Exact dimer ground states of a spin-(1, 1, 3/2) chain with one dimer and a lone spin per cell

Each cell n ∈ ℤ has spins aₙ, bₙ and cₙ of lengths 1, 1 and 3/2 (ħ = 1), in that order. With Tₙ = aₙ + bₙ,

H = D + λV, D = Σₙ 0.5 Tₙ², V = Σₙ [bₙ·Tₙ₊₁ + cₙ·Tₙ + aₙ₊₁·Tₙ].

Singlets on these dimers have energy 0. Bracket the range −λ₋ ≤ λ ≤ λ₊ in which no state is lower.

Bounds are rounded outwards (lower ones down, upper ones up), but values after ≈ are rounded to the nearest. Percentages come from the printed bounds.

If C is a spin, or a sum of spins, outside a dimer of total spin T, and has length at most ℓ, then −r T²/2 ≤ C·T ≤ ℓ T²/2, with r = 1 for ℓ = ½ and ℓ + 1 otherwise, the triplet being the worst case. H ≥ 0 as long as each dimer's term in D pays for its terms in λV.

For λ > 0, the terms of V, grouped by dimer, obey (bₙ₋₁ + cₙ + aₙ₊₁)·Tₙ ≥ −(9/2) Tₙ²/2, so λ₊ ≥ 2/9.

Any state with ⟨λV⟩ < 0 wins once |λ| > ⟨D⟩/|⟨V⟩|. Trial states that gained little or nothing are left out. As a product state that repeats every two cells, couple c₁ + a₂ (spin 5/2) with b₁ to total spin 3/2, pointing down, so that ⟨b₁·c₁⟩ = −21/10, ⟨b₁·a₂⟩ = −7/5, ⟨cᶻ₁⟩ = −63/50, ⟨aᶻ₂⟩ = −21/25 and ⟨bᶻ₁⟩ = 3/5; likewise c₂ + a₃ with b₂, pointing up. Per cell this has ⟨D⟩ = 313/125 and ⟨V⟩ = −878/125, so λ₊ ≤ 313/878 ≈ 0.3565. The best state of a finite run, with singlets and unpolarized lone spins elsewhere, gives λ₊ ≤ 0.3394 on a₁…b₂ (total spin ½) and 0.3036 on a₁…c₂ (1). Matrix-product states of bond dimension χ give λ₊ ≤ 1.0506/3.8111 ≤ 0.2757 (χ = 4), 0.8021/3.1138 ≤ 0.2576 (χ = 8), 0.7467/2.9292 ≤ 0.255 (χ = 16) and 0.7357/2.8980 ≤ 0.2539 (χ = 32). Sharing each term among its copies in a cluster, equally or optimally, gives these lower bounds on λ₊:

best cluster tried of each length | equal shares | optimized | short of 0.2539 by | time
a₁…b₂ | 0.169 | 0.207 | 18% | 0.04 s
b₁…a₃ | 0.222 | 0.222 | 13% | 0.06 s
a₁…a₃ | 0.213 | 0.229 | 9.8% | 0.7 s

So 0.229 ≤ λ₊ ≤ 0.2539. The lower bound comes from the row a₁…a₃, and the upper from the state with χ = 32, by separate certificates that are not printed.

For λ < 0, the terms of −V, grouped by dimer, obey −(bₙ₋₁ + cₙ + aₙ₊₁)·Tₙ ≥ −(7/2) Tₙ²/2, so λ₋ ≥ 2/7. H is also the sum of the translates of

0.375 T₁² + 0.125 T₂² + λ[b₁·T₂ + c₁·T₁ + a₂·T₁],

which on a₁…b₂ first turns negative at |λ| = 0.4199 for total spin 3/2, 0.29795 for 5/2, 0.3314 for 7/2 and 0.3750 for 9/2 (and no sooner for any other), so λ₋ ≥ 0.297.

As a product state that repeats every cell, point a₁, b₁, c₁ up. Per cell this has ⟨D⟩ = 3 and ⟨V⟩ = 7, so λ₋ ≤ 3/7 ≈ 0.4286. Finite runs give λ₋ ≤ 0.4232 on a₁…c₂ (total spin 4). Matrix-product states give λ₋ ≤ 1.1215/3.2224 ≤ 0.3481 (χ = 8), 0.6486/1.9791 ≤ 0.3278 (χ = 16) and 0.6296/1.9268 ≤ 0.3268 (χ = 32). The shares printed above for a₁…b₂ are rounded, so its optimized bound below is higher. Clusters give these lower bounds on λ₋:

best cluster tried of each length | equal shares | optimized | short of 0.3268 by | time
a₁…b₂ | 0.255 | 0.2989 | 8.5% | 0.02 s
a₁…c₂ | 0.305 | 0.305 | 6.7% | 0.07 s
a₁…a₃ | 0.279 | 0.305 | 6.7% | 0.5 s

So 0.305 ≤ λ₋ ≤ 0.3268. The lower bound comes from the row a₁…c₂, and the upper from the state with χ = 32, by separate certificates that are not printed.